A one-dimensional mixture of two Bose gases and one Fermi gas with contact repulsion

Spinless particles fill an infinite line, with ħ = 1, total density 1 and pair potentials λc δ(x − x′). We bound the ground-state energy per particle, E, at λ = 0.02, 0.2, 1 and 2.

Species | Density | Mass | c with A | c with B | c with C
A (boson) | 0.1 | 1 | 4 | 4 | 1
B (boson) | 0.8 | 1 | 4 | 4 | 1
C (fermion) | 0.1 | 0.5 | 1 | 1 | –

Bounds on E and e(γ) are rounded outwards (lower ones down, upper ones up). Gaps come from the printed numbers.

A Lieb–Liniger gas of density n, inverse mass μ and coupling g has the energy density μn³e(γ)/2, with γ = g/(μn). Here e rises from γ at weak coupling to π²/3, and is enclosed from its integral equation, at the unrounded γ. The lowest state of any symmetry is bosonic, so this is a lower bound for any set of species that share μ and g. Split H into such pieces, where the μ's of those that hold a species add to at most its 1/mass, and the g's of those that hold a pair to at most its λc. The pieces' energies add to a lower bound. Like fermions never meet, so their coupling counts as ∞.

λ | Piece | n | μ | g | γ | e(γ) ≥ | Energy
0.02 | ABC | 1 | 0.19 | 0.02 | 0.105 | 0.09148 | 0.008691
0.02 | AB | 0.9 | 0.81 | 0.06 | 0.0823 | 0.07272 | 0.021470
0.02 | C | 0.1 | 1.81 | ∞ | ∞ | 3.289 | 0.002977
So E ≥ 0.03313.
0.2 | ABC | 1 | 0.28 | 0.2 | 0.714 | 0.49066 | 0.06869
0.2 | AB | 0.9 | 0.72 | 0.6 | 0.926 | 0.60234 | 0.15808
0.2 | C | 0.1 | 1.72 | ∞ | ∞ | 3.2898 | 0.00283
So E ≥ 0.2296.
1 | ABC | 1 | 0.29 | 1 | 3.45 | 1.463 | 0.2121
1 | AB | 0.9 | 0.71 | 3 | 4.69 | 1.716 | 0.4441
1 | C | 0.1 | 1.71 | ∞ | ∞ | 3.289 | 0.0028
So E ≥ 0.659.
2 | ABC | 1 | 0.32 | 2 | 6.25 | 1.951 | 0.3122
2 | AB | 0.9 | 0.679 | 6 | 9.82 | 2.297 | 0.5685
2 | C | 0.1 | 1.68 | ∞ | ∞ | 3.289 | 0.0028
So E ≥ 0.883.

From above, a group of species shares one Lieb–Liniger wavefunction, with μ averaged over its particles and g over its pairs. Groups that overlap are independent, and add the mean field λc n n′ for each two of their species.

λ | Group | n | μ | g | γ | e(γ) ≤ | Energy
0.02 | AB | 0.9 | 1 | 0.08 | 0.0889 | 0.07816 | 0.028489
0.02 | C | 0.1 | 2 | ∞ | ∞ | 3.290 | 0.003290
Mean field adds 0.001800, so E ≤ 0.03358.
0.2 | AB | 0.9 | 1 | 0.8 | 0.889 | 0.5836 | 0.21272
0.2 | C | 0.1 | 2 | ∞ | ∞ | 3.290 | 0.00329
Mean field adds 0.01800, so E ≤ 0.2341.
1 | AB | 0.9 | 1 | 4 | 4.44 | 1.672 | 0.6094
1 | C | 0.1 | 2 | ∞ | ∞ | 3.290 | 0.0033
Mean field adds 0.0900, so E ≤ 0.703.
2 | AB | 0.9 | 1 | 8 | 8.89 | 2.226 | 0.8114
2 | C | 0.1 | 2 | ∞ | ∞ | 3.290 | 0.0033
Mean field adds 0.1800, so E ≤ 0.995.

Method | λ = 0.02 | λ = 0.2 | λ = 1 | λ = 2
E ≥, pieces of one species (0.02 s per λ) | 0.02588 | 0.1679 | 0.457 | 0.596
E ≥, pieces of up to two species (0.05 s) | 0.03177 | 0.2167 | 0.613 | 0.816
E ≥, pieces of up to three species (0.06 s) | 0.03313 | 0.2296 | 0.659 | 0.883
E ≤, all independent | 0.03409 | 0.2501 | 0.868 | 1.417
E ≤, one group | 1.80943 | 1.8095 | 1.810 | 1.810
E ≤, all apart | 0.06936 | 0.3533 | 0.918 | 1.208
E ≤, best grouping | 0.03358 | 0.2341 | 0.703 | 0.995
best gap/upper bound | 1.3% | 1.9% | 6.3% | 11%